The 4dδ level of SH¹⁶⁺ at R = 2.5 bohr

An electron in ℝ³ has H = −½Δ − 16/r_A − 1/r_B in atomic units, with A and B fixed 2.5 apart. In ξ = (r_A+r_B)/2.5 and η = (r_B−r_A)/2.5, 4dδ has axial angular momentum m = 2, one node in ξ and no node in η. We enclose the 4dδ eigenvalue E.

Bounds are rounded outwards (lower ones down, upper ones up). Gaps and percentages come from the printed numbers, unless stated otherwise.

At R = 0 the level is the 4d state of charge 17, at −289/32. At large R, 4dδ becomes A's n = 4 parabolic state with n₁ = 1, n₂ = 0, at −8. The multipole series −8 − 1/R + 3/(8R²) + 9/(32R³) estimates −8.322, without proof.

With E = −(8/25)p², 2r_Ar_B(H−E) splits into
X = −∂(ξ²−1)∂ + 4/(ξ²−1) + p²(ξ²−1) − 42.5ξ on ξ > 1 and Y = −∂(1−η²)∂ + 4/(1−η²) + p²(1−η²) − 37.5η on |η| < 1.
Let α be X's second eigenvalue, and β Y's lowest. Both grow with p, and they cancel at the p of 4dδ. So any p and λ with α ≥ λ ≥ −β prove E ≥ −(8/25)p², and the reverse inequalities prove the reverse.

For a lower bound take p = 5.12 and λ = −0.8, and put ν = 42.5/2p = 2125/512 and x = 10.24(ξ−1). Expand in Laguerre functions, f = x e^(−x/2) Σ cₖLₖ⁽²⁾(x), whose squared norms go as the binomials C(k+2,2). X is the diagonal 20.48(k+3/2) − ν(ν−1) − 42.5, plus D†D with D = x d/dx + x/2 − 1613/512, minus 20.48/(x+20.48). D†D is a sum of squares that link neighbouring k. The last term is −1 plus more squares, since f²x/(x+20.48) is the minimum of (f−d)² + xd²/20.48 over a second series d with coefficients dₖ. Dropping the squares that reach k ≥ 3 can only lower X + 0.8. It leaves a diagonal tail ≥ 36.3 and this form, exact in the proof and rounded here:
−25.06c₀² − 13.73c₁² + 95.43c₂² + (2.150c₀ + 3c₁)² + 3(1.150c₁ + 4c₂)² + (c₀ − d₀)² + 3(c₁ − d₁)² + 6(c₂ − d₂)² + 0.1465(d₀ − d₁)² + 0.5859(d₁ − d₂)².
Gaussian elimination, here and below on the exact form, gives the pivots 1.15 (d₀), −20.3 (c₀), 3.71 (d₁), 1.80 (c₁), 6.37 (d₂), 43.0 (c₂). Each negative one counts an eigenvalue under λ, and with one negative pivot, α ≥ −0.8.

On series Σ (2l+1)uₗPₗ⁽²⁾(η) of associated Legendre functions, Y − 0.8 has the form Σ C(l+2,4)[(2l+1)(l²+l−38.3)uₗ² + 37.5(l+3)(uₗ−uₗ₊₁)² + 26.2144(l+3)(l+4)(uₗ−uₗ₊₂)²/(2l+3)]. Dropping the squares that reach l ≥ 10 leaves a tail ≥ 71.7 and this symmetric 8×8 band matrix:
l | diagonal | to l+1 | to l+2 | pivot
2 | 138.3 | −187.5 | −112.3 | 138
3 | 1004 | −1125 | −611.7 | 750
4 | 4706 | −3938 | −2002 | 2438
5 | 16935 | −10500 | −5082 | 6266
6 | 50504 | −23625 | −11010 | 14899
7 | 130782 | −47250 | −21372 | 42289
8 | 265194 | −86625 | – | 129482
9 | 432156 | – | – | 303089
With no negative pivot, β ≥ 0.8 and E ≥ −(8/25)(5.12)² ≥ −8.389.

For an upper bound keep every square, but set the coefficients with k ≥ 3 or l ≥ 10 to zero, which can only raise α and β. At p = 5.09, λ = −1 and ν = 2125/509, X + 1 gives
−25.21c₀² − 14.56c₁² + 93.03c₂² + (2.175c₀ + 3c₁)² + 3(1.175c₁ + 4c₂)² + 6(0.1749c₂)² + (c₀ − d₀)² + 3(c₁ − d₁)² + 6(c₂ − d₂)² + 0.1473(d₀ − d₁)² + 0.5894(d₁ − d₂)² + 1.473d₂²,
with pivots 1.15 (d₀), −20.4 (c₀), 3.72 (d₁), 1.18 (c₁), 7.77 (d₂), −21.0 (c₂), so α < −1. Y − 1 gives Σ C(l+2,4)[(2l+1)(l²+l−38.5)uₗ² + 37.5(l+3)(uₗ−uₗ₊₁)² + 25.9081(l+3)(l+4)(uₗ−uₗ₊₂)²/(2l+3)], which is about −9968 at (u₂, u₃, u₄, u₅, u₆, u₇, u₈, u₉) = (100, 58, 28, 12, 4, 1, 0, 0). So β < 1 and E < −8.290.

Keeping N Laguerre and L Legendre terms, and tuning p, gives these bounds on E. The spreads are the distances between the two bounds on α, and on β, at the true p.
N | L | α spread | β spread | lower | upper | gap/(−E) | time
0 | 0 | – | – | −20.3 | none | – | 7 ms
3 | 2 | 0.0005 | 41 | −16.8 | −6.4 | 125% | 10 ms
3 | 4 | 0.0005 | 16 | −11.9 | −7.9 | 48% | 9 ms
3 | 6 | 0.0005 | 2 | −8.64 | −8.31 | 4.0% | 8 ms
3 | 8 | 0.0005 | 0.03 | −8.3381 | −8.3322 | 0.071% | 8 ms
3 | 10 | 0.0005 | 0.0003 | −8.33283 | −8.33267 | 0.0019% | 9 ms
4 | 12 | 2×10⁻⁶ | 1×10⁻⁶ | −8.33270692 | −8.33270634 | 7.0×10⁻⁶% | 10 ms
The first row, with no squares, solves 10p + 21.25/p − 451.5625/p² = 75. With long cuts but one whole group of squares omitted, the bound is −11.6 without p²(1−η²) (39% too low), −10.5 without 37.5(1−η) (26% too low), −9.11 without D†D (9.3% too low) and −8.366 without the differences of the dₖ (0.40% too low). The estimate −8.322 was 0.13% too high.

Uncertified, the eigenfunctions of X and Y for 4dδ have ⟨ξ⟩ = 1.500, ⟨ξ²⟩ = 2.379, ⟨η⟩ = 0.752 and ⟨η²⟩ = 0.585. So ⟨1/r_A⟩ = (4/5)(1.500 + 0.752)/(2.379 − 0.585) = 1.00, ⟨1/r_B⟩ = (4/5)(1.500 − 0.752)/(2.379 − 0.585) = 0.334. Their unrounded values give ⟨−½Δ⟩ = 8.07 and, by the virial theorem, dE/dR = 0.11.

Changing the number of ξ nodes from 1, cuts that reach a gap of 0.01% before rounding give:
level | ξ, η nodes | p | N | L | E
3dδ | 0, 0 | 6.8 | 2 | 10 | [−14.616, −14.613]
4dδ | 1, 0 | 5.1 | 3 | 9 | [−8.3334, −8.3326]
5dδ | 2, 0 | 4.1 | 4 | 9 | [−5.3948, −5.3945]
6dδ | 3, 0 | 3.4 | 5 | 8 | [−3.7812, −3.7808]
7dδ | 4, 0 | 3.0 | 7 | 8 | [−2.7983, −2.7981]
Written as −289/(2(n−δ)²), their midpoints have the quantum defects δ ≈ −0.144, −0.164, −0.175, −0.182 and −0.186.